Raising a lower bound a few operators at a time: H₅⁻ on a cubic lattice with spacing 1.05 Å

H₅⁻, on the sites (0,0,0), (0,1,0), (0,1,1), (1,0,0), (1,1,1) of a cubic lattice with spacing 1.05 Å. We keep all 6 electrons, in 5 atom-centred combinations of RHF/6-31G orbitals. They are 1 = s(H1), 2 = s(H2), 3 = s(H3), 4 = s(H4), 5 = s(H5).

Let a_p and b_p remove an up and a down electron from orbital p, and E_pq = a_p†a_q + b_p†b_q. Then H = Σ h_pq E_pq + ½ Σ (pq|rs) (E_pq E_rs − δ_qr E_ps) is defined by these rounded integrals, with h_pq = h_qp and (pq|rs) = (qp|rs) = (rs|pq). Any others are set to zero. That can drop small repulsion integrals. With that and the rounding, this H is only a model of the active space. Energies are in millihartree.
h11 = −1846, h22 = −1896, h33 = −1846, h44 = −1751, h55 = −1751, h12 = −208, h13 = −87, h14 = −216, h15 = −13, h23 = −208, h24 = −89, h25 = −89, h34 = −13, h35 = −216, h45 = −108
(11|11) = 772, (11|22) = 402, (11|33) = 317, (11|44) = 392, (11|55) = 260, (22|22) = 750, (22|33) = 402, (22|44) = 308, (22|55) = 308, (33|33) = 772, (33|44) = 260, (33|55) = 392, (44|44) = 680, (44|55) = 327, (55|55) = 680
(12|12) = 9, (13|13) = 3, (14|14) = 9, (15|15) = 2, (23|23) = 9, (24|24) = 5, (25|25) = 5, (34|34) = 2, (35|35) = 9, (45|45) = 8
(11|12) = −2, (11|13) = 8, (11|14) = −5, (11|15) = 18, (11|24) = 11, (11|25) = 4, (11|34) = 8, (11|45) = −7, (22|13) = 4, (22|14) = −2, (22|15) = 4, (22|24) = 21, (22|25) = 21, (22|34) = 4, (22|35) = −2, (33|13) = 8, (33|15) = 8, (33|23) = −2, (33|24) = 4, (33|25) = 11, (33|34) = 18, (33|35) = −5, (33|45) = −7, (44|13) = 3, (44|15) = 9, (44|24) = 22, (44|25) = 8, (44|34) = 18, (44|35) = −3, (44|45) = −16, (55|13) = 3, (55|14) = −3, (55|15) = 18, (55|24) = 8, (55|25) = 22, (55|34) = 9, (55|45) = −16
(24|25) = 3

E₀ is the lowest energy of this finite-basis H for 6 electrons with total spin 0. ⟨H⟩ is linear in the moments γ_pq = ⟨E_pq⟩ and Γ(pq|rs) = ⟨E_pq E_rs⟩ − δ_qr γ_ps, the spin-free one- and two-electron reduced density matrices (RDMs). As H is real, we can take the state to be real, with γ_pq = γ_qp and Γ(pq|rs) = Γ(rs|pq) = Γ(qp|sr). Minimizing ⟨H⟩ over all values of the moments that meet a chosen set of necessary conditions is a semidefinite program, and gives a lower bound (the variational 2-RDM method, or bootstrap).

Our operators are the excitations E_pq, the triplet excitations M_pq = √6 b_p†a_q, the singlet pairs S_pq = b_q a_p + b_p a_q, the triplet pairs T_pq = √6 a_q a_p, the hole pairs S† and T†, and c_p = √2 a_p and c†. The square roots only clear fractions. Averaging a state over all directions of its spin leaves γ and Γ unchanged, so we always do so, for trial states too. Then γ and Γ determine the averages of our operators' products. Normal ordering gives
⟨E_pq†E_rs⟩ = δ_pr γ_qs + Γ(qp|rs)
⟨M_pq†M_rs⟩ = 3δ_pr γ_qs − Γ(qp|rs) − 2Γ(qs|rp)
⟨S_pq†S_rs⟩ = Γ(pr|qs) + Γ(ps|qr)
⟨T_pq†T_rs⟩ = Γ(pr|qs) − Γ(ps|qr)
For holes, add 2δ_pq w_rs + 2δ_rs w_pq − δ_ps w_rq − δ_rq w_ps to each Γ(pq|rs), where w = δ − γ.

The N-representability conditions that we impose are:
- Sum rules, two for the number of electrons and one for the total spin: Σ γ_pp = 6, Σ_r Γ(pq|rr) = 5γ_pq and Σ_r Γ(pr|rq) = −γ_pq.
- Box bounds: 0 ≤ γ_pp ≤ 2, 0 ≤ Γ(pp|qq) ≤ 4, and any other γ is within ±1 and Γ within ±2.
- ⟨A†A⟩ ≥ 0 for each single operator A above.
- The square O†O has ⟨O†O⟩ ≥ 0 for every real combination O of the operators in a chosen basis, so that their moment matrix ⟨A†B⟩ is positive semidefinite. It has a block for each type of operator, and the constant 1 counts as type E. Complete blocks give the P (S, T), Q (S†, T†) and G (E, M) conditions.

This H is small enough to diagonalize, so we do that first. To make a trial state, we take the main kets of the exact lowest state, and optimize and round their amplitudes. This trial state, which we don't normalize, gives an upper bound. In its kets, pq creates the singlet pair a_p†b_q† + a_q†b_p†, and pp creates a_p†b_p†.
ψ = 50|14 22 55⟩ + 50|22 35 44⟩ + 50|22 44 55⟩ + 43|12 35 44⟩ + 43|14 23 55⟩ + 41|12 44 55⟩ + 41|23 44 55⟩ + 38|11 23 55⟩ + 38|11 33 45⟩ + 38|12 33 44⟩ − 34|11 34 55⟩ − 34|15 33 44⟩ − 33|11 24 55⟩ − 33|25 33 44⟩ + 30|11 35 44⟩ + 30|14 22 35⟩ + 30|14 33 55⟩ + 27|11 22 55⟩ + 27|11 33 44⟩ + 27|11 33 55⟩ + 27|22 33 44⟩ + 25|11 23 45⟩ + 25|12 33 45⟩ + 25|13 44 55⟩ − 24|12 34 55⟩ − 24|15 22 44⟩ − 24|15 23 44⟩ − 24|22 34 55⟩ − 22|11 24 35⟩ − 22|14 25 33⟩ + 18|11 44 55⟩ − 18|13 22 44⟩ − 18|13 22 55⟩ + 18|33 44 55⟩ − 17|11 24 33⟩ − 17|11 25 33⟩ + 16|11 22 45⟩ + 16|22 33 45⟩ + 15|11 23 44⟩ + 15|12 33 55⟩ + 14|11 22 35⟩ − 14|13 22 45⟩ + 14|14 22 33⟩ + 13|11 25 44⟩ + 13|24 33 55⟩ + 7|11 22 34⟩ + 7|15 22 33⟩
Its energy is U ≈ −6579.065, and its correlation energy, counted from the determinant of its most occupied natural orbitals, is 42. The orbitals hold 1.08, 1.11, 1.08, 1.36 and 1.36 electrons, each rounded separately. By the gap we mean U minus the lower bound, and by a gain or loss a rise or fall of the lower bound. We also solve with complete blocks beforehand, and use that bound and E₀ to judge our progress and decide when to stop.

We start with an empty basis. The bound is then −8848.

At each step we look for single operators or small groups that would rule out the current minimizer, and shortlist them, mainly by cheap estimates that use ψ. We try each candidate by solving again, and keep the one that raises the bound most per operator. Those that we show or work through are picked afterwards: the winner, and a sample that favours large gains and violations. Choices are made before rounding, and ties or very near ties are broken arbitrarily. Gains, losses and computed bounds follow from the rounded gaps, so a very small gain or loss shows as zero. Moments, matrix entries, weights and other diagnostics are each rounded from unrounded values, so they can disagree in the last digits, or show as zero when small. Numbers are computed in floating point unless they are called proved. Proved bounds are rounded outwards, and the windows between them come from the printed numbers, as do percentages. By the minimizer we mean the optimal moments, taken near their analytic centre if they aren't unique.

The dual solution is a certificate: it writes ⟨H⟩ as the bound plus nonnegative terms, such as weighted squares. A term's slack is its value in ψ, so the slacks add up to the gap and show where the bound, or ψ, falls short. In a tight certificate, an operator's square can therefore have a large weight only if the operator nearly annihilates ψ. A certificate's split into squares isn't unique, so squares that we quote in different places can come from different splits.

Step 1. The gap is 2269. We try 22 candidates, and show 6.
Terms with most slack, taking at most one from each block: 432(1 − γ14) has 153; 432(1 − γ35) has 153.
The off-diagonal moments that lower the minimizer's energy most, relative to ψ, are γ13 = 1 (−0.06 in ψ; coefficient −174 in ⟨H⟩, counting every term with this moment), γ14 = 1 (0.65 in ψ; coefficient −432 in ⟨H⟩), γ35 = 1 (0.65 in ψ; coefficient −432 in ⟨H⟩) and γ12 = 1 (0.64 in ψ; coefficient −416 in ⟨H⟩).
Gains from some candidates: E44 and E45 → 46; M22, M23 and M24 → 52; M24 and M25 → 62; M24, M25 and M44 → 82; S24† and S25† → 45; c1†, c2† and c3† → 318.
A larger group can help where its members can't. So when progress is slow, we may also add many of a block's operators at once, and repeatedly drop those that the certificate needs least. Of the groups along the way that are small enough for one step (never over 14) and keep over 15% of the gain that the pruning starts with, we take the one that gains most per operator. Blocks that are hardly violated or lack fewer than four operators are left out. A dash means that the operators added gain too little to be worth pruning, or that pruning left no such group.
block | lowest eigenvalue if complete | missing operators | gain from all | group left by pruning | its gain | per operator
E | −13 | 26 | 2182 | 1, E11, E12, E13, E14, E21, E22, E23, E31, E32, E33, E35, E41, E53 | 1085 | 78
M | −22 | 25 | 2119 | M13, M15, M23, M25, M31, M32, M34, M35, M43, M45, M51, M52, M53, M54 | 1111 | 79
S | −20 | 15 | 850 | S11, S12, S13, S14, S15, S23, S24, S25, S33, S34, S35, S44, S45, S55 | 775 | 55
S† | −20 | 15 | 1705 | S11†, S12†, S13†, S14†, S15†, S23†, S24†, S25†, S33†, S34†, S35†, S44†, S45†, S55† | 706 | 50
T | −6.6 | 10 | 666 | T12, T13, T14, T15, T23, T24, T25, T34, T35, T45 | 666 | 67
T† | −4.9 | 10 | 1083 | T12†, T13†, T14†, T15†, T23†, T24†, T25†, T34†, T35†, T45† | 1083 | 108
c | −1.8 | 5 | 295 | c1, c3, c4, c5 | 283 | 71
c† | −1.3 | 5 | 917 | c1†, c2†, c3†, c4†, c5† | 917 | 183
We keep c1†, c2†, c3†, c4† and c5†.

Step 2. The gap is 1352. We try 22 candidates, and show 4.
Terms with most slack: the square of S11† with weight 99 has 63; the square of S33† with weight 99 has 63.
Off the diagonal, the energy is lowered most by γ13 = 1 (−0.06 in ψ; coefficient −174 in ⟨H⟩), γ14 = 1 (0.65 in ψ; coefficient −432 in ⟨H⟩), γ35 = 1 (0.65 in ψ; coefficient −432 in ⟨H⟩) and γ45 = 1 (0.50 in ψ; coefficient −216 in ⟨H⟩).
Gains from some candidates: E11 and E55 → 78; M24 and M25 → 62; S22†, S24† and S25† → 140; c1, c4 and c5 → 47.
We again try pruning whole blocks.
block | lowest eigenvalue if complete | missing operators | gain from all | group left by pruning | its gain | per operator
E | −12 | 26 | 1265 | 1, E11, E14, E15, E22, E33, E35, E41, E43, E51, E53, E55 | 612 | 51
M | −20 | 25 | 1202 | M12, M13, M21, M23, M24, M25, M31, M32, M34, M35, M42, M43, M52, M53 | 538 | 38
S | −20 | 15 | 729 | S11, S12, S13, S14, S15, S23, S24, S25, S33, S34, S35, S44, S45, S55 | 612 | 44
S† | −20 | 15 | 788 | S11†, S12†, S13†, S14†, S15†, S23†, S24†, S25†, S33†, S34†, S35†, S44†, S45†, S55† | 659 | 47
T | −6.7 | 10 | 136 | T12, T13, T14, T15, T23, T24, T25, T34, T35, T45 | 136 | 14
T† | −5.3 | 10 | 166 | T12†, T13†, T14†, T15†, T23†, T24†, T25†, T34†, T35†, T45† | 166 | 17
c | −2.0 | 5 | 93 | – | – | –
We keep the constant, E11, E14, E15, E22, E33, E35, E41, E43, E51, E53 and E55.

Step 3. The gap is 740. We try 22 candidates, and show 13.
(a) The minimizer has Γ(11|25) = 2 (−0.16 in ψ; coefficient 8 in ⟨H⟩) and Γ(22|25) = −2 (−0.13 in ψ; coefficient 42 in ⟨H⟩). For A = E25, B = E22 and C = E11,
⟨A†A⟩ = γ55 + Γ(25|52) = 0.37
⟨A†B⟩ = γ25 + Γ(22|25) = −2.15, ⟨B†B⟩ = γ22 + Γ(22|22) = 1.30
⟨A†C⟩ = Γ(11|25) = 2, ⟨B†C⟩ = Γ(11|22) = 1.26, ⟨C†C⟩ = γ11 + Γ(11|11) = 1.53
So O = A + 0.8B − 0.7C has ⟨O†O⟩ = −5.7, against 0.94 in ψ.
Adding E25 would constrain Γ(25|55), Γ(22|25) and Γ(11|25), whose box-bound terms have slack 40 + 37 + 30 = 107. It gains 114.
(b) The minimizer has Γ(11|25) = 2 (−0.16 in ψ; coefficient 8 in ⟨H⟩) and Γ(25|55) = −2 (−0.16 in ψ; coefficient 44 in ⟨H⟩). For A = E52, B = E11 and C = E55,
⟨A†A⟩ = γ22 + Γ(25|52) = 0.15
⟨A†B⟩ = Γ(11|25) = 2, ⟨B†B⟩ = γ11 + Γ(11|11) = 1.53
⟨A†C⟩ = γ25 + Γ(25|55) = −2.15, ⟨B†C⟩ = Γ(11|55) = 1.54, ⟨C†C⟩ = γ55 + Γ(55|55) = 1.93
So O = A − 0.7B + 0.7C has ⟨O†O⟩ = −5.5, against 0.49 in ψ.
Adding E52 would constrain Γ(25|55), Γ(22|25) and Γ(11|25), whose box-bound terms have slack 40 + 37 + 30 = 107. It gains 116.
Gains from other candidates: E12 → 7; E21 → 5; E24 → 108; E25, E42 and E52 → 300; E42 → 109; E54 → 78; M24 and M25 → 45; M24, M25 and M44 → 97; M24, M25 and M55 → 95; M24, M44 and M52 → 50; S24† and S25† → 62.
We keep E52, which moves an electron from s(H2) to s(H5). The new certificate has E52 in the square of E55 + 0.93 E22 + 0.9 E52 − 2.12 + …, with weight 15, and its cross terms with E52 supply 28 of the coefficient 44 of Γ(25|55) in ⟨H⟩.

Step 4. The gap is 624. We try 22 candidates, and show 8.
(a) The minimizer has Γ(24|55) = 2 (−0.27 in ψ; coefficient 16 in ⟨H⟩), Γ(22|24) = −2 (−0.13 in ψ; coefficient 42 in ⟨H⟩), γ22 = 1.12, γ55 = 1.30, Γ(22|22) = 0.24, Γ(22|55) = 1.46, Γ(24|42) = −0.19 and Γ(55|55) = 0.60. For O = E42 + 0.9 E22 − 0.8 E55,
⟨O†O⟩ = [γ22 + Γ(24|42)] + 0.81[γ22 + Γ(22|22)] + 0.64[γ55 + Γ(55|55)] + 1.8Γ(22|24) − 1.6Γ(24|55) − 1.44Γ(22|55) = 0.93 + 1.10 + 1.22 − 3.60 − 3.20 − 2.10 = −5.65, against 1.2 in ψ.
Adding E42 would constrain Γ(24|52), Γ(22|24), Γ(24|33) and Γ(24|55), whose box-bound terms have slack 44 + 37 + 30 + 14 = 125. It gains 152.
(b) The minimizer has Γ(24|55) = 2 (−0.27 in ψ; coefficient 16 in ⟨H⟩) and Γ(22|24) = −2 (−0.13 in ψ; coefficient 42 in ⟨H⟩). For A = E24, B = E22 and C = E55,
⟨A†A⟩ = γ44 + Γ(24|42) = 1.02
⟨A†B⟩ = γ24 + Γ(22|24) = −2.09, ⟨B†B⟩ = γ22 + Γ(22|22) = 1.36
⟨A†C⟩ = Γ(24|55) = 2, ⟨B†C⟩ = Γ(22|55) = 1.46, ⟨C†C⟩ = γ55 + Γ(55|55) = 1.90
So O = A + 0.9B − 0.8C has ⟨O†O⟩ = −5.7, against 1.0 in ψ.
Adding E24 would constrain Γ(22|24), Γ(24|33), Γ(24|55) and Γ(24|25), whose box-bound terms have slack 37 + 30 + 14 + 12 = 93. It gains 122.
Gains from other candidates: E32 → 6; M24 and M25 → 46; S24 and S25 → 43; S24 and S44 → 33; S24† and S25† → 60; S24† and S44† → 44.
We keep E42, which moves an electron from s(H2) to s(H4).

Step 5. The gap is 472. We try 22 candidates, and show 13.
Slack in each block or other part of the certificate, leaving out any that rounds to zero: box bounds 166, single operators 148, E 109, c† 49.
(a) The minimizer has Γ(22|45) = −2 (0.53 in ψ; coefficient 0 in ⟨H⟩), Γ(45|45) = −2 (0.07 in ψ; coefficient 8 in ⟨H⟩), γ22 = 1.13, γ44 = 1.21, γ55 = 1.29, Γ(22|22) = 0.25 and Γ(45|54) = −1.01. For O = E45 + E54 + 0.8 E22,
⟨O†O⟩ = [γ55 + Γ(45|54)] + [γ44 + Γ(45|54)] + 0.64[γ22 + Γ(22|22)] + 2Γ(45|45) + 3.2Γ(22|45) = 0.28 + 0.20 + 0.88 − 4.00 − 6.40 = −9.04, against 4.3 in ψ.
Adding E45 and E54 gains 118, and separately they gain 46 and 50.
(b) The minimizer has Γ(25|25) = −2 (0.00 in ψ; coefficient 5 in ⟨H⟩), Γ(24|25) = −2 (0.03 in ψ; coefficient 6 in ⟨H⟩), Γ(24|42) = −0.03, Γ(24|52) = −0.62 and Γ(25|52) = −0.66. For O = E25 + 0.8 E52 + 0.7 E42,
⟨O†O⟩ = [γ55 + Γ(25|52)] + 0.64[γ22 + Γ(25|52)] + 0.49[γ22 + Γ(24|42)] + 1.6Γ(25|25) + 1.4Γ(24|25) + 1.12Γ(24|52) = 0.63 + 0.30 + 0.54 − 3.20 − 2.80 − 0.69 = −5.22, against 0.89 in ψ.
Adding E25 gains 32.
(c) The minimizer has Γ(22|45) = −2 (0.53 in ψ; coefficient 0 in ⟨H⟩). For A = T24† and B = T25†,
⟨A†A⟩ = 6 − 3γ22 − 3γ44 + Γ(22|44) − Γ(24|42) = 0.38
⟨A†B⟩ = −3γ45 + Γ(22|45) − Γ(24|52) = −3.53, ⟨B†B⟩ = 6 − 3γ22 − 3γ55 + Γ(22|55) − Γ(25|52) = 0.86
So O = A + 0.9B has ⟨O†O⟩ = −5.3, against 0.04 in ψ.
Adding T24† and T25† gains 41.
Gains from other candidates: E12 → 7; E13 → 13; E21 → 5; E23 → 4; E34 → 23; E45 → 46; E54 → 50; M24 and M25 → 37; S11† and S22† → 18; S44† and S55† → 16.
We keep E45 and E54. The new certificate has E45 in the square of E55 + 0.8 E45 + 0.66 E33 − 2.91 + …, with weight 92.

Step 6. The gap is 354. We try 22 candidates.
Terms with most slack: the square of E33 + 0.41 E11 − 0.29 E52 − 2.02 + … with weight 157 has 44; the square of S22† with weight 62 has 36; 9.0(2 + Γ(12|12)) has 19.
Off the diagonal, the energy is lowered most by γ12 = 0.72 (0.64 in ψ; coefficient −416 in ⟨H⟩), γ23 = 0.69 (0.64 in ψ; coefficient −416 in ⟨H⟩) and Γ(12|12) = −2 (0.15 in ψ; coefficient 9 in ⟨H⟩).
As a check, we then solve for each operator not yet in block E, with these gains: E12 → 6; E13 → 15; E21 → 4; E23 → 3; E24 → 35; E25 → 52; E31 → 15; E32 → 6; E34 → 15; E44 → 0.
The best of these is also the best of our candidates. We keep E25, which moves an electron from s(H5) to s(H2).

Step 7. The gap is 302. We try 22 candidates, and show 11.
(a) The minimizer has Γ(12|12) = −2 (0.15 in ψ; coefficient 9 in ⟨H⟩), Γ(11|11) = 0.24 and Γ(22|22) = 0.03. For O = S22 + 0.9 S11,
⟨O†O⟩ = 2Γ(22|22) + 1.62Γ(11|11) + 3.6Γ(12|12) = 0.06 + 0.39 − 7.20 = −6.75, against 2.3 in ψ.
Adding S11 and S22 gains 17.
(b) The minimizer has Γ(24|24) = −2 (0.00 in ψ; coefficient 5 in ⟨H⟩), γ22 = 1.01, γ44 = 1.34 and Γ(24|42) = −0.44. For O = E42 + 0.9 E24,
⟨O†O⟩ = [γ22 + Γ(24|42)] + 0.81[γ44 + Γ(24|42)] + 1.8Γ(24|24) = 0.57 + 0.73 − 3.60 = −2.30, against 0.88 in ψ.
Adding E24 gains 27.
(c) The minimizer has Γ(23|23) = −2 (0.15 in ψ; coefficient 9 in ⟨H⟩) and Γ(34|34) = −2 (0.02 in ψ; coefficient 2 in ⟨H⟩). For A = S22†, B = S33† and C = S44†,
⟨A†A⟩ = 4 − 4γ22 + 2Γ(22|22) = 0
⟨A†B⟩ = 2Γ(23|23) = −4, ⟨B†B⟩ = 4 − 4γ33 + 2Γ(33|33) = 0
⟨A†C⟩ = 2Γ(24|24) = −4, ⟨B†C⟩ = 2Γ(34|34) = −4, ⟨C†C⟩ = 4 − 4γ44 + 2Γ(44|44) = 0
So O = A + B + C has ⟨O†O⟩ = −24, against 2.1 in ψ.
Adding S22†, S33† and S44† gains 32.
Gains from other candidates: E12 → 7; E13 → 14; E32 → 6; M12 and M21 → 14; M23 and M32 → 16; S11† and S22† → 18; S11†, S22† and S33† → 42; S22† and S33† → 18.
We keep E24, which moves an electron from s(H4) to s(H2).

Step 8. The gap is 274.7. We try 22 candidates, and show 7.
(a) The minimizer has Γ(34|34) = −2 (0.02 in ψ; coefficient 2 in ⟨H⟩), γ33 = 1.15, γ44 = 1.31 and Γ(34|43) = −0.90. For O = E34 + E43,
⟨O†O⟩ = [γ44 + Γ(34|43)] + [γ33 + Γ(34|43)] + 2Γ(34|34) = 0.41 + 0.25 − 4.00 = −3.34, against 1.2 in ψ.
Adding E34 gains 25.2.
(b) The minimizer has Γ(23|23) = −2 (0.15 in ψ; coefficient 9 in ⟨H⟩), γ22 = 1.04, Γ(22|33) = 1.18 and Γ(23|32) = 0.39. For O = M23 − M32,
⟨O†O⟩ = [3γ33 − 2Γ(22|33) − Γ(23|32)] + [3γ22 − 2Γ(22|33) − Γ(23|32)] + 6Γ(23|23) = 0.70 + 0.37 − 12.00 = −10.93, against 3.5 in ψ.
Adding M23 and M32 gains 16.5.
Gains from other candidates: E12 → 6.9; E13 and E31 → 23.5; E31 → 15.3; S11†, S22† and S33† → 42.0; S22† and S33† → 18.0.
We keep E34, which moves an electron from s(H4) to s(H3).

Step 9. The gap is 249.5. We try 22 candidates, and show 9.
(a) The minimizer has Γ(12|12) = −2 (0.15 in ψ; coefficient 9 in ⟨H⟩), Γ(23|23) = −2 (0.15 in ψ; coefficient 9 in ⟨H⟩), Γ(13|13) = −2 (−0.02 in ψ; coefficient 3 in ⟨H⟩), γ11 = 1.12, γ22 = 1.02, γ33 = 1.12, Γ(11|11) = 0.28, Γ(22|22) = 0.07 and Γ(33|33) = 0.28. For O = S11† + S22† + S33†,
⟨O†O⟩ = [4 − 4γ11 + 2Γ(11|11)] + [4 − 4γ22 + 2Γ(22|22)] + [4 − 4γ33 + 2Γ(33|33)] + 4Γ(12|12) + 4Γ(13|13) + 4Γ(23|23) = 0.08 + 0.06 + 0.08 − 8.00 − 8.00 − 8.00 = −23.78, against 3.0 in ψ.
Adding S11†, S22† and S33† gains 41.4.
(b) The minimizer has Γ(23|33) = 2 (0.35 in ψ; coefficient −4 in ⟨H⟩) and Γ(23|32) = 0.11. For O = E23 − E33,
⟨O†O⟩ = [γ33 + Γ(23|32)] + [γ33 + Γ(33|33)] − 2Γ(23|33) = 1.23 + 1.40 − 4.00 = −1.37, against 1.9 in ψ.
Adding E23 gains 3.4.
(c) For O = S22† + S33†,
⟨O†O⟩ = [4 − 4γ22 + 2Γ(22|22)] + [4 − 4γ33 + 2Γ(33|33)] + 4Γ(23|23) = 0.06 + 0.08 − 8.00 = −7.86, against 1.8 in ψ.
Adding S22† and S33† gains 17.7.
Gains from other candidates: E12 → 6.5; E13 and E31 → 30.9; E23 and E32 → 53.2; M12 and M21 → 15.5; S11 and S12 → 6.3; S11 and S22 → 16.7.
We keep E23 and E32.

Step 10. The gap is 196.3. We try 22 candidates, and show 12.
Terms with most slack: the square of E22 − 0.77 E11 − 0.5 E33 + 0.36 + … with weight 88 has 50; 9.0(2 + Γ(12|12)) has 19; 10(2 − Γ(12|23)) has 15.
(a) The minimizer has Γ(11|12) = 2 (0.35 in ψ; coefficient −4 in ⟨H⟩), Γ(12|12) = −2 (0.15 in ψ; coefficient 9 in ⟨H⟩), γ11 = 1.04, γ12 = 0.79, γ22 = 1.06, Γ(11|11) = 0.20 and Γ(12|21) = −0.03. For O = E11 − E12 − 0.9 E21,
⟨O†O⟩ = [γ11 + Γ(11|11)] + [γ22 + Γ(12|21)] + 0.81[γ11 + Γ(12|21)] − 2[γ12 + Γ(11|12)] − 1.8Γ(11|12) + 1.8Γ(12|12) = 1.24 + 1.03 + 0.82 − 5.58 − 3.60 − 3.60 = −9.69, against 1.1 in ψ.
Adding E12 and E21 gains 80.4, and separately they gain 17.9 and 11.8.
(b) The minimizer has Γ(11|22) = 1.07. For O = S11 − 0.9 S12,
⟨O†O⟩ = 2Γ(11|11) + 0.81[Γ(11|22) + Γ(12|21)] − 3.6Γ(11|12) = 0.40 + 0.84 − 7.20 = −5.96, against 0.47 in ψ.
Adding S11 and S12 gains 6.7.
Gains from other candidates: E12 → 17.9; E13 → 16.6; E13 and E31 → 42.9; E31 → 22.5; M11 and M21 → 5.9; M12 and M21 → 14.9; S11 and S22 → 16.2; S11†, S13† and S33† → 18.5; S11† and S22† → 17.1; S11† and S33† → 5.8.
We keep E12 and E21.

If a square averages to −v at the minimizer, forcing it up to zero should raise the bound by about kv²/2, where k is its stiffness. A new operator often gains more than that, since it allows other squares too. One extra solve gives the stiffness of every square: 1/k = gᵀ(∇²Φ)⁻¹g, where g is the gradient of that average with respect to the independent moments, and Φ = −μ Σ log det is the interior-point solver's barrier, summed over the blocks and scalar inequalities, at the central path's point with μ = gap/200. These estimates can be a poor guide, so we leave them out at steps where box bounds account for much of the gap.

Step 11. The gap is 115.9. We try 22 candidates, and show 7.
Slack by part: box bounds 9, single operators 18, E 84, c† 5.
Terms with most slack: the square of E22 − 0.92 E11 − 0.92 E33 + 1 + … with weight 75 has 22; the square of S44† with weight 26 has 7; the square of S55† with weight 26 has 7.
(a) The minimizer has Γ(13|22) = −2 (−0.23 in ψ; coefficient 8 in ⟨H⟩), Γ(13|13) = −2 (−0.02 in ψ; coefficient 3 in ⟨H⟩), γ11 = 1.13, γ22 = 1.12, γ33 = 1.13, Γ(13|31) = −1.00 and Γ(22|22) = 0.35. For O = E13 + E31 + 0.8 E22,
⟨O†O⟩ = [γ33 + Γ(13|31)] + [γ11 + Γ(13|31)] + 0.64[γ22 + Γ(22|22)] + 2Γ(13|13) + 3.2Γ(13|22) = 0.13 + 0.13 + 0.94 − 4.00 − 6.40 = −9.20, against 1.2 in ψ.
Adding E13 and E31 would give the enlarged matrix the lowest eigenvalue −4.1, whose eigenvector's square has stiffness 1.2, which suggests a gain of 10. They gain 29.1, and separately they gain 11.2 and 11.2.
(b) The minimizer has Γ(11|11) = 0.39 and Γ(33|33) = 0.39. For O = S11 + S33,
⟨O†O⟩ = 2Γ(11|11) + 2Γ(33|33) + 4Γ(13|13) = 0.78 + 0.78 − 8.00 = −6.44, against 1.9 in ψ.
Adding S11 and S33 would give eigenvalue −3.2 and stiffness 4.2, so we expect 22. They gain 4.8.
Gains from other candidates: E13 → 11.2; E31 → 11.2; M12 and M32 → 2.5; M13 and M31 → 4.1; T12, T23 and T25 → 3.5.
We keep E13 and E31. To see why E13 and E15 go together, note that E13|12 33 45⟩ = E15|14 23 55⟩. These kets have amplitudes 25 and 43 in ψ, so they cancel in E13 − 0.58 E15. Its square averages to 0.29 in ψ, against 0.45 for E13 alone. The new certificate has E13 in the square of E13 − 0.55 E15 − 0.33 E12 − 0.57 + …, with weight 60, and its cross terms with E13 supply −66 of the coefficient −432 of γ35 in ⟨H⟩.

Step 12. The gap is 86.8. We try 22 candidates, and show 6.
Terms with most slack: the square of E11 + E33 − 0.27 E22 − 1.85 + … with weight 140 has 20.
Off the diagonal, the energy is lowered most by γ24 = −0.207 (−0.223 in ψ; coefficient −178 in ⟨H⟩) and γ25 = −0.207 (−0.223 in ψ; coefficient −178 in ⟨H⟩).
Gains from some candidates: S11, S12 and S22 → 8.9; S22, S23, S33 and S35 → 14.0; S14† and S44† → 6.5; S22†, S44† and S55† → 6.1; S45† and S55† → 4.7; T12†, T14†, T23† and T35† → 5.5.
We again try pruning whole blocks.
block | lowest eigenvalue if complete | missing operators | gain from all | group left by pruning | its gain | per operator
M | −1.0 | 25 | 61.3 | M11, M12, M14, M21, M22, M23, M32, M33, M35, M41, M53 | 41.9 | 3.8
S | −0.94 | 15 | 58.3 | S11, S12, S14, S22, S23, S33, S34, S35, S44, S45, S55 | 54.4 | 4.9
S† | −1.1 | 15 | 72.4 | S11†, S12†, S14†, S22†, S23†, S33†, S35†, S44†, S55† | 56.9 | 6.3
T† | −0.068 | 10 | 9.1 | T12†, T14†, T23†, T35†, T45† | 8.0 | 1.6
We keep S11†, S12†, S14†, S22†, S23†, S33†, S35†, S44† and S55†.

With 39 operators added, the bound is −6608.94 and the gap is 29.87. We stop here to keep the program small.

To judge what completing one block would gain, we can add up kv²/2 over the negative eigenvectors that it would have at the last minimizer:
block | lowest eigenvalue | Σ kv²/2 | gain
E | 0 | 0 | 0.00
M | −0.29 | 15 | 17.52
S | −0.17 | 11 | 10.32
S† | −0.17 | 8.8 | 15.49
T | −0.0063 | 0.01 | 0.02
T† | −0.057 | 4.5 | 2.63
Completing every block, which gives all of P, Q and G, would leave a gap of 4.25. Adding the T1 and T2 conditions as well, ⟨O†O + OO†⟩ ≥ 0 for every cubic O, would leave 1.406.

Every eigenstate is also stationary, with ⟨[H, E_pq]⟩ = 0, which is linear in the same moments.
This is what the most violated of these conditions would have gained at step 6, where the gap was 354 and our choice gained 52:
condition | value at the minimizer | gain
⟨[H, E12]⟩ = 0 | 825 | 0
⟨[H, E23]⟩ = 0 | −856 | 0
⟨[H, E25]⟩ = 0 | −46 | 0
⟨[H, E34]⟩ = 0 | −38 | 0
⟨[H, E35]⟩ = 0 | 24 | 0
Imposing them for all p and q gains 0 at that step, 0.40 with the final basis, and 0.00 with complete blocks.

The sum-of-squares certificate for the conditions that we chose, rounded to rational numbers and verified in exact arithmetic, proves E₀ ≥ −6608.94. These are some of its main squares:
weight | operator | slack
408 | E33 + 0.51 E22 + 0.45 E55 − 2.68 + … | 3.6
257 | E11 + 0.32 E22 − 0.32 E14 − 1.57 + … | 2.3
192 | E55 − 0.33 E54 − 0.32 E53 − 1.57 + … | 3.2
170 | E22 − 0.4 E21 − 0.4 E23 − 1.11 + … | 2.9
54 | S22† + 0.6 S12† + 0.6 S23† + 0.42 S11† + … | 1.2
49 | E34 + 0.66 E24 − 0.62 E15 − 0.49 E45 + … | 3.1
Note that S22†|14 33 55⟩ = −S23†|14 23 55⟩. These kets have amplitudes 30 and 43 in ψ, so they cancel in S22† + 0.7 S23†. Its square averages to 0.18 in ψ, against 0.58 for S22† alone.

With the trial state, we have proved −6608.94 ≤ E₀ ≤ −6579.06, a window of 29.88, or 71% of ψ's correlation energy. Our earlier diagonalization gave E₀ ≈ −6580.46, so the lower bound is off by 28.48 and the upper by 1.40.